The ground-state spin of spins 1 on a triangular prism with all its sides capped

All 9 sites have spin s = 1. H = Σ J Sᵢ·Sⱼ over 21 bonds:
J = 3 on 1–4, 2–5, 3–6
J = 2 on 1–7, 1–9, 2–7, 2–8, 3–8, 3–9, 4–7, 4–9, 5–7, 5–8, 6–8, 6–9
J = 1 on 1–2, 1–3, 2–3, 4–5, 4–6, 5–6
Without diagonalizing, which total spin from 0 to 9 has the least energy E(S)? M is the total Sᶻ.

Bounds are rounded outwards (lower ones down, upper ones up). Differences and the percentage come from the printed bounds.

Lieb–Mattis fails on the loop 1–2–3–1, with its 3 antiferromagnetic bonds. A best collinear state turns 2, 3, 4, 5 down and frustrates 1–7, 1–9, 2–3, 2–5, 4–5, 6–8, 6–9, for an energy −39 + 2×13 = −13 and |M| = 1.

S(A) sums the spins on the sites A, and a ⊗ b → c gives the sizes of two spins and of their sum. In a coupled state Sᵢ acts as gᵢS(A) (projection theorem), with g = 1 at first. Joining A to B adds the energy K times the product S(A)·S(B), where K = Σ J gᵢgⱼ over the bonds between them:
  Align S(1,5) to 2: g = 1/2.
  Align S(2,4) to 2: g = 1/2.
  Align S(8,9) to 2: g = 1/2.
  S₃ with S₆, 1 ⊗ 1 → 1: product (2 − 2 − 2)/2 = −1, K = 3, energy −3; g scales by 1/2 and 1/2.
  S(3,6) with S(8,9), 1 ⊗ 2 → 1: product (2 − 2 − 6)/2 = −3, K = 4×2×(1/2)×(1/2) = 2, energy −6; g scales by (2 − 3)/2 = −1/2 and 3/2.
  S(1,5) with S(2,4), 2 ⊗ 2 → 2: product (6 − 6 − 6)/2 = −3, K = 2×1×(1/2)×(1/2) + 2×3×(1/2)×(1/2) = 2, energy −6; g scales by 1/2 and 1/2.
  S(3,6,8,9) with S₇, 1 ⊗ 1 → 2: product (6 − 2 − 2)/2 = 1, K = 0, energy 0; g scales by 1/2 and 1/2.
  S(1,2,4,5) with S(3,6,7,8,9), 2 ⊗ 2 → 0: product (0 − 6 − 6)/2 = −6, K = 4×1×(−1/8)×(1/4) + 4×2×(1/4)×(1/2) + 4×2×(1/4)×(3/8) = 1.625, energy −9.75.
So min E ≤ −3 − 2×6 − 9.75 = −24.75, with S = 0. A matrix-product state certifies E(0) ≤ −26.341. Any sector with a lower bound above that is out.

Split H − 8.5M into solvable pieces, whose minima add up to a lower bound. M′ is a piece's own M:
  0.25 S(1,2,3)² − 0.5M′ is least at spin 0: 0.25×0 − 0.5×0 = 0; likewise S(4,5,6)²
  0.25 S(1,2,7)² − M′ is least at spin 1: 0.25×2 − 1×1 = −0.5; likewise S(1,3,9)², S(2,3,8)², S(4,5,7)², S(4,6,9)² and S(5,6,8)²
  0.75 S(1,4,7)² − 3M′ is least at spin 1: 0.75×2 − 3×1 = −1.5; likewise S(1,4,9)², S(2,5,7)², S(2,5,8)², S(3,6,8)² and S(3,6,9)²
Bonds in several pieces get their full J: 2×0.5 = 1 on 1–2; 2×1.5 = 3 on 1–4; 1.5 + 0.5 = 2 on 1–7 (and bonds equivalent by symmetry). The pieces' fields total 2×3 + 2×1 + 0.5 = 8.5 on 1…6; 2×3 + 2×1 = 8 on 7, 8, 9. The field missing on single spins costs at most 3×0.5×1 = 1.5. Subtract the squares' s(s+1) terms, 39. The sum is −6×0.5 − 6×1.5 − 1.5 − 39 = −52.5, so at M = S, E(S) ≥ −52.5 + 8.5S. That reaches −26.341 at S ≈ 3.08, and excludes S ≥ 4.

A moment bound minimizes ⟨H⟩ requiring only ⟨O†O⟩ ≥ 0 for spin polynomials O of a given degree (at degree 3, scalars and vectors on connected sites), and that S² acts as S(S+1) in the moments used. Optimality adds two facts about a sector's lowest state: ⟨[H, Sᵢ·Sⱼ×Sₖ]⟩ = 0, and ⟨[O, [H, O]]⟩ ≥ 0 for O = Σ c Sᵢ·Sⱼ. Certified bounds on E(S) (costs are for S = 0), with a dash where one wasn't run:
S | multiplets | degree 1 (6 moments, <0.1 s) ≥ | degree 2 (80, <0.1 s) ≥ | + optimality (80, 0.1 s) ≥ | + degree 3 (622, 1 s) ≥ | trial ≤
0 | 232 | −34.501 | −27.264 | −27.151 | −26.460 | −26.341
1 | 603 | −34.001 | −26.666 | −26.505 | −25.765 | −25.294
2 | 750 | −31.733 | −24.345 | – | – | –
3 | 672 | −27.950 | −20.271 | – | – | –
The spins not listed are already excluded.

Degree 1 removes none; degree 2 removes S = 2 and 3; optimality removes none; degree 3 removes S = 1. E(0) is enclosed to 0.119 (0.45% of 26.341). So the ground state has S = 0, and not the collinear 1. The lowest level of another spin lies between −25.765 + 26.341 = 0.576 and −25.294 + 26.46 = 1.166 higher. In H − hM, no higher spin crosses before h = 0.576.

Uncertified, symmetrized ⟨Sᵢ·Sⱼ⟩ at S = 0 in the last relaxation (trial state in brackets), for one bond of each symmetry class: −0.16 (−0.14) on 1–2, −0.92 (−0.92) on 1–4, −0.72 (−0.72) on 1–7.